Partition function of an Ising spin glass on a random cubic graph

Spins σ = ±1 on sites a to j have H = −ΣJσσ′ over 15 bonds.
J = 1: bf, bg, cg, ch, ej, gi
J = −1: af, dh
J = 3: cd
J = −3: ae, aj, bd, eh, fi, ij
Bound ln Z at kT = 4.

Bounds are rounded outwards (lower ones down, upper ones up), and the gaps between them come from the printed numbers.

As a trial state, keep only the tree ae, aj, bd, bf, cd, eh, fi, gi, ij. Correlations multiply along it, with t₁ = tanh(1/4) = 0.2449 and t₃ = tanh(3/4) = 0.6351, so the other bonds' J⟨σσ⟩ are: af via ji, t₃³; bg via fi, −t₁²t₃; cg via dbfi, t₁²t₃³; ch via dbfijae, t₁t₃⁷; dh via bfijae, −t₁t₃⁶; ej via a, t₃². Gibbs–Bogoliubov adds (t₃² − t₁²t₃ + t₃³ + t₁²t₃³ − t₁t₃⁶ + t₁t₃⁷)/T to 10 ln 2 + 7 ln cosh(3/4) + 2 ln cosh(1/4), so ln Z ≥ 8.958. Retuning the tree's correlations gives 8.995, with aj moving most, to −0.78.

If a random tree contains each bond with probability ρ, then H is the mean of tree models with couplings J/ρ, and convexity bounds ln Z from above. With the two trees
ae, aj, bd, bf, cd, cg, eh, gi, ij
af, bd, bg, ch, dh, eh, ej, fi, ij
equally likely, ln Z ≤ 10 ln 2 + 2 ln cosh(3/2) + 4 ln cosh(1/2) + 3 ln cosh(3/4) ≤ 9.898. Weighting all spanning trees by Π|J| makes ρ = |J| times the effective resistance: it runs from about 0.33 on ej to about 0.85 on eh. The unrounded values give 9.724.

Any n sites can hold Σρ ≤ n − 1, and within that limit the best ρ evens out |J|/ρ. Taking the densest part each time, and then contracting it, gives the bonds among a, e, f, i, j, with Σ|J| = 14 for four tree bonds; then the rest, with Σ|J| = 15 for five tree bonds. So ln Z ≤ 10 ln 2 + 4 ln cosh(7/8) + 5 ln cosh(3/4) ≤ 9.592, whatever the signs.

Splitting Z by the relative signs of some spins merges them into one, which feels the sum of their fields. Each line bounds one branch's ln Z with its own best ρ, after any constant ΣJσσ′/T among the merged spins.
c = d: field −3b + g; 3/4 + 9 ln 2 + 4 ln cosh(7/8) + 2 ln cosh(3/4) + 2 ln cosh(1/2) ≤ 9.114
c = −d: field 3b + g + 2h; −3/4 + 9 ln 2 + 4 ln cosh(7/8) + 4 ln cosh(3/4) ≤ 7.890
c = d = b: field f + 2g; 8 ln 2 + 4 ln cosh(7/8) + ln cosh(3/4) + 2 ln cosh(1/2) ≤ 7.4120
c = d = −b: field −f; 3/2 + 8 ln 2 + 4 ln cosh(7/8) + ln cosh(3/4) + 2 ln cosh(1/4) ≤ 8.7337
c = −d = b: field f + 2g + 2h; 8 ln 2 + 4 ln cosh(7/8) + 3 ln cosh(3/4) ≤ 7.6883
c = −d = −b: field −f + 2h; −3/2 + 8 ln 2 + 4 ln cosh(7/8) + 2 ln cosh(3/4) + ln cosh(1/4) ≤ 5.9610
c = d = b = i: field −2f + 3g − 3j; 7 ln 2 + 2 ln cosh(7/8) + 4 ln cosh(3/4) ≤ 6.570
c = d = b = −i: field 4f + g + 3j; 7 ln 2 + ln cosh(1) + 3 ln cosh(11/12) + ln cosh(3/4) + ln cosh(1/4) ≤ 6.691
c = d = −b = i: field −4f + g − 3j; 3/2 + 7 ln 2 + ln cosh(1) + 3 ln cosh(11/12) + ln cosh(3/4) + ln cosh(1/4) ≤ 8.191
c = d = −b = −i: field 2f − g + 3j; 3/2 + 7 ln 2 + 2 ln cosh(7/8) + 3 ln cosh(3/4) + ln cosh(1/4) ≤ 7.842
c = −d = b = i: field −2f + 3g + 2h − 3j; 7 ln 2 + 4 ln cosh(15/16) + 2 ln cosh(3/4) ≤ 6.917
c = −d = b = −i: field 4f + g + 2h + 3j; 7 ln 2 + 5 ln cosh(1) + ln cosh(1/4) ≤ 7.052
c = −d = −b = i: field −4f + g + 2h − 3j; −3/2 + 7 ln 2 + 5 ln cosh(1) + ln cosh(1/4) ≤ 5.552
c = −d = −b = −i: field 2f − g + 2h + 3j; −3/2 + 7 ln 2 + 4 ln cosh(15/16) + ln cosh(3/4) + ln cosh(1/4) ≤ 5.190
The table sums Z over these branches and those of further splits, giving each its own retuned tree for the lower bound. The spins are picked greedily for the upper bound, in an untimed search. Gaps are relative to ln Z − 10 ln 2, which by enumeration is 2.149.
spins merged | ln Z ≥ | ln Z ≤ | gap | time
cd | 9.028 | 9.372 | 16% | 0.09 s
cdb | 9.046 | 9.253 | 9.6% | 0.1 s
cdbi | 9.043 | 9.238 | 9.1% | 0.3 s
cdbia | 9.071 | 9.150 | 3.7% | 0.3 s
cdbiae | 9.079 | 9.080 | 0.047% | 0.07 s

Of two rings of 3 bonds, cdh is frustrated; of three rings of 4 bonds, bdcg and bfig are frustrated. Enumeration gives the levels −25 (×2), −23 (×4), −21 (×4), −19 (×6), … and ln Z = 9.080. Bethe's choice ρ = 1 gives 8.987, which the bounds already show to be too low. At other temperatures, without branching, ln Z is bounded as follows.
T | tree ≥ | exact | reweighted ≤
16 | 7.06 | 7.07 | 7.12
8 | 7.45 | 7.49 | 7.65
2 | 14.00 | 14.08 | 15.56
1 | 25.95 | 25.97 | 29.71